Where the heavier nuclei go in LiH₅⁷⁺ as a piece of the body-centred cubic lattice

Sites 1–6 are fixed at (0,1,0), (0,1,2), (1,0,1), (2,1,0), (3,0,1) and (3,2,1), in units of 1.4/√3. Arrangement I has Li on 1; II has Li on 2; III has Li on 3. The other sites hold protons. An electron in ℝ³ has H = −½Δ − Σ Zᵢ/rᵢ in atomic units, Zᵢ being the 6 charges and rᵢ its distances to them. How do I, II and III rank by the ground energy E, and by E + U with the nuclear repulsion U?

Bounds are rounded outwards (lower ones down, upper ones up). Differences and the percentage come from the printed bounds.

First, each one's point group, its repulsion, and the upper bound from an atomic orbital exp(−Zᵢrᵢ) on the best site:
I (C₁): U = 7/1.4 + 8/√(7.84/3) + 2/√(15.68/3) + 8/√(21.56/3) is in [13.80772, 13.80773]. Site 1 feels the potential 1/1.4 + 2/1.62 + 2/2.68 ≈ 2.70, and gives E ≤ −7.19.
II (C₁): U = 7/1.4 + 6/√(7.84/3) + 4/√(15.68/3) + 8/√(21.56/3) is in [13.44536, 13.44537]. Site 2 feels the potential 1/1.4 + 1/1.62 + 1/2.29 + 2/2.68 ≈ 2.51, and gives E ≤ −7.01.
III (C₁): U = 11/1.4 + 6/√(7.84/3) + 4/√(15.68/3) + 4/√(21.56/3) is in [14.81041, 14.81042]. Site 3 feels the potential 3/1.4 + 1/1.62 + 1/2.29 ≈ 3.20, and gives E ≤ −7.69.

By Lieb's monotonicity theorem, E can't fall if none of the 15 distances shrinks. No matching of equal nuclei does that for any two of I, II and III.

Write E = −k²/2. Relative to −½Δ + k²/2, each k/rᵢ has the eigenvalue 1/n on the nth shell of Sturmians (hydrogen orbitals with exponent k) about its site. Raising these to 1/(N+1) past shell N can only strengthen the attraction, and dropping them only weaken it, so finite matrices enclose E (Birman–Schwinger). The table has these enclosures, and how many of the 3 pairs they order.
N | I | II | III | by E | by E+U | time
2 | [−10.9, −4.8] | [−10.9, −4.7] | [−11.0, −5.0] | 0 | 0 | 90 ms
4 | [−8.26, −6.10] | [−8.20, −5.83] | [−8.44, −6.74] | 0 | 0 | 0.2 s
6 | [−7.62, −6.72] | [−7.48, −6.49] | [−7.98, −7.37] | 0 | 0 | 0.6 s
8 | [−7.42, −6.99] | [−7.26, −6.78] | [−7.85, −7.56] | 2 | 2 | 3.9 s

N = 8 leaves open I/II in E, and I/II in E + U. The ground state is invariant under its point group, and the same shells give a floor ρ under the second invariant level. So an invariant Gaussian trial function with variance σ² has Temple's E ≥ ⟨H⟩ − σ²/(ρ − ⟨H⟩).
I: 678 functions (40 s) give E ≤ ⟨H⟩ ≤ −7.247371 and σ² ≤ 0.000491; with ρ = −4.95, E(I) ≥ −7.247371 − 0.000491/2.297371 ≥ −7.24759.
II: 678 functions (41 s) give E ≤ ⟨H⟩ ≤ −7.062449 and σ² ≤ 0.000445; with ρ = −4.93, E(II) ≥ −7.062449 − 0.000445/2.132449 ≥ −7.06266.

With the best bounds above, the differences in E are I − III in [0.44, 0.61] and II − I in [0.18471, 0.18515]. So III < I < II. The widest enclosure is 26% of the least difference between III and II, 0.62734. The differences in E + U are I − II in [0.17720, 0.17766] and III − I in [0.40, 0.57]. So II < I < III.